Bounds on He₂H³⁺ (isosceles triangle with apex angle 120°, R = 2.5 bohr) carried over from other molecules

Two electrons move in the continuum around fixed nuclei: He(1) and He(2) are each a distance R from H, at an angle of 120°, where R = 2.5. In atomic units Ĥ = h₁ + h₂ + 1/r₁₂, with h = −∇²/2 − 2/r_He(1) − 1/r_H − 2/r_He(2). Energies omit the nuclear repulsion, 2·2/2.5 + 4/4.33 ≈ 2.524. The point group is C2v, with He(1) at (0, 2.17, −0.25), H at (0, 0, 1.00) and He(2) at (0, −2.17, −0.25). How well do certified results for other charges and sizes bound the energy E of its lowest singlet and triplet, with no new integral?

Bounds are rounded outwards (lower ones down, upper ones up), with L/κ and its weighted sum rounded down and the cost of missing charge up. Percentages come from the printed numbers.

Let another molecule have the certified lower bound L, and fit on some of these centres when enlarged κ times. Scaling gives κT − ΣZ/r + 1/r₁₂ ≥ L/κ with its charges Z, where T is the kinetic energy. Averaging over equivalent placings shares those charges out. From a library of solved molecules of comparable charge and size, a linear program picks some, with weights w that use no more repulsion than Ĥ has (Σw ≤ 1), and leave a share t = 1 − Σwκ ≥ 0 of T. If charges totalling z are missing once w is rounded down, they and tT are bounded like a hydrogenic atom, which costs z²/t for singlets and 5z²/(8t) for triplets. Then E is at least Σ wL/κ less that cost. Each row names a molecule, its charges and the centres that it is put on, and κ is the first two centres' distance here over that in the molecule (rounded up if irrational).

singlets of diatomics | L | κ | Z at He(1) | Z at H | L/κ | w
Li₂⁴⁺ (3, 3) on He(1), H | −11.539 | 2.5/2 = 1.25 | 1.5 | 3 | −9.232 | 0.174
Li₂⁴⁺ (3, 3) on He(1), H | −10.670 | 2.5/3 = 5/6 | 1.5 | 3 | −12.804 | 0.158
Be₂⁶⁺ (4, 4) on He(1), He(2) | −18.805 | 4.330127/2.5 ≈ 1.73206 | 4 | 0 | −10.858 | 0.375
weighted sum |  | 1198427/1200000 | 1.998 | 0.996 | −7.7012 | 0.707

With z = 2·0.002 + 0.004 and t = 1573/1200000, E ≥ −7.7012 − 0.0489 = −7.7501.

singlets of up to three centres | L | κ | Z at He(1) | Z at H | L/κ | w
Li₂H⁵⁺ (3, 1, 3) on He(1), H, He(2) | −11.454 | 2.5/2 = 1.25 | 3 | 1 | −9.164 | 0.242
Li₂He⁶⁺ (3, 2, 3) on He(1), H, He(2) | −13.736 | 2.5/1.5 = 5/3 | 3 | 2 | −8.242 | 0.378
Li₂⁴⁺ (3, 3) on He(1), He(2) | −10.670 | 4.330127/3 ≈ 1.44338 | 3 | 0 | −7.393 | 0.045
weighted sum |  | 0.9974521 | 1.995 | 0.998 | −5.6659 | 0.665

With z = 2·0.005 + 0.002 and t = 0.0025479, E ≥ −5.6659 − 0.0566 = −5.7225. From above, the library's best singlet trial function for this shape, that of Li₂He⁶⁺ (3, 2, 3) on He(1), H, He(2), with κ = 5/3, has T ≤ 8.376, 1/r₁₂ ≤ 0.441 and Σ1/r ≥ 3.245 at He(1)/He(2) and 1.539 at H, so E ≤ 8.376/(5/3)² + (0.441 − 4·3.245 − 1.539)/(5/3) ≤ −5.431.

triplets of diatomics | L | κ | Z at He(1) | Z at H | L/κ | w
LiHe³⁺ (3, 2) on H, He(1) | −7.841 | 2.5/3 = 5/6 | 1 | 3 | −9.410 | 0.322
BeLi⁵⁺ (4, 3) on H, He(1) | −15.518 | 2.5/2 = 1.25 | 1.5 | 4 | −12.415 | 0.007
Be₂⁶⁺ (4, 4) on He(1), He(2) | −18.805 | 4.330127/2.5 ≈ 1.73206 | 4 | 0 | −10.858 | 0.416
weighted sum |  | 37410761/37500000 | 1.9965 | 0.994 | −7.6339 | 0.745

With z = 2·0.0035 + 0.006 and t = 89239/37500000, E ≥ −7.6339 − 0.0444 = −7.6783.

triplets of up to three centres | L | κ | Z at He(1) | Z at H | L/κ | w
Li₂H⁵⁺ (3, 1, 3) on He(1), H, He(2) | −11.454 | 2.5/2 = 1.25 | 3 | 1 | −9.164 | 0.242
Li₂He⁶⁺ (3, 2, 3) on He(1), H, He(2) | −13.717 | 2.5/1.5 = 5/3 | 3 | 2 | −8.231 | 0.378
Li₂⁴⁺ (3, 3) on He(1), He(2) | −10.670 | 4.330127/3 ≈ 1.44338 | 3 | 0 | −7.393 | 0.045
weighted sum |  | 0.9974521 | 1.995 | 0.998 | −5.6617 | 0.665

With z = 2·0.005 + 0.002 and t = 0.0025479, E ≥ −5.6617 − 0.0354 = −5.6971. From above, the library's best triplet trial function for this shape, that of Li₂He⁶⁺ (3, 2, 3) on He(1), H, He(2), with κ = 5/3, has T ≤ 8.583, 1/r₁₂ ≤ 0.421 and Σ1/r ≥ 3.287 at He(1)/He(2) and 1.498 at H, so E ≤ 8.583/(5/3)² + (0.421 − 4·3.287 − 1.498)/(5/3) ≤ −5.445.

Solving this system directly shows the losses. In brackets is each bound's distance from the direct upper bound, relative to the ionization energy (the ion's ground energy, from a separate trial function, less this level's upper bound: −2.884 + 5.509 = 2.625 for ¹A₁, −2.884 + 5.508 = 2.624 for ³B₂):

spin | direct enclosure | direct, without electron repulsion | carried lower bounds | carried upper bound
singlet | [−5.5094766, −5.5094602] | −5.7702 (9.9%) | −7.7501 (85%), −5.7225 (8.1%) | −5.431 (3.0%)
triplet | [−5.50897631, −5.50896820] | −5.7509 (9.2%) | −7.6783 (83%), −5.6971 (7.2%) | −5.445 (2.4%)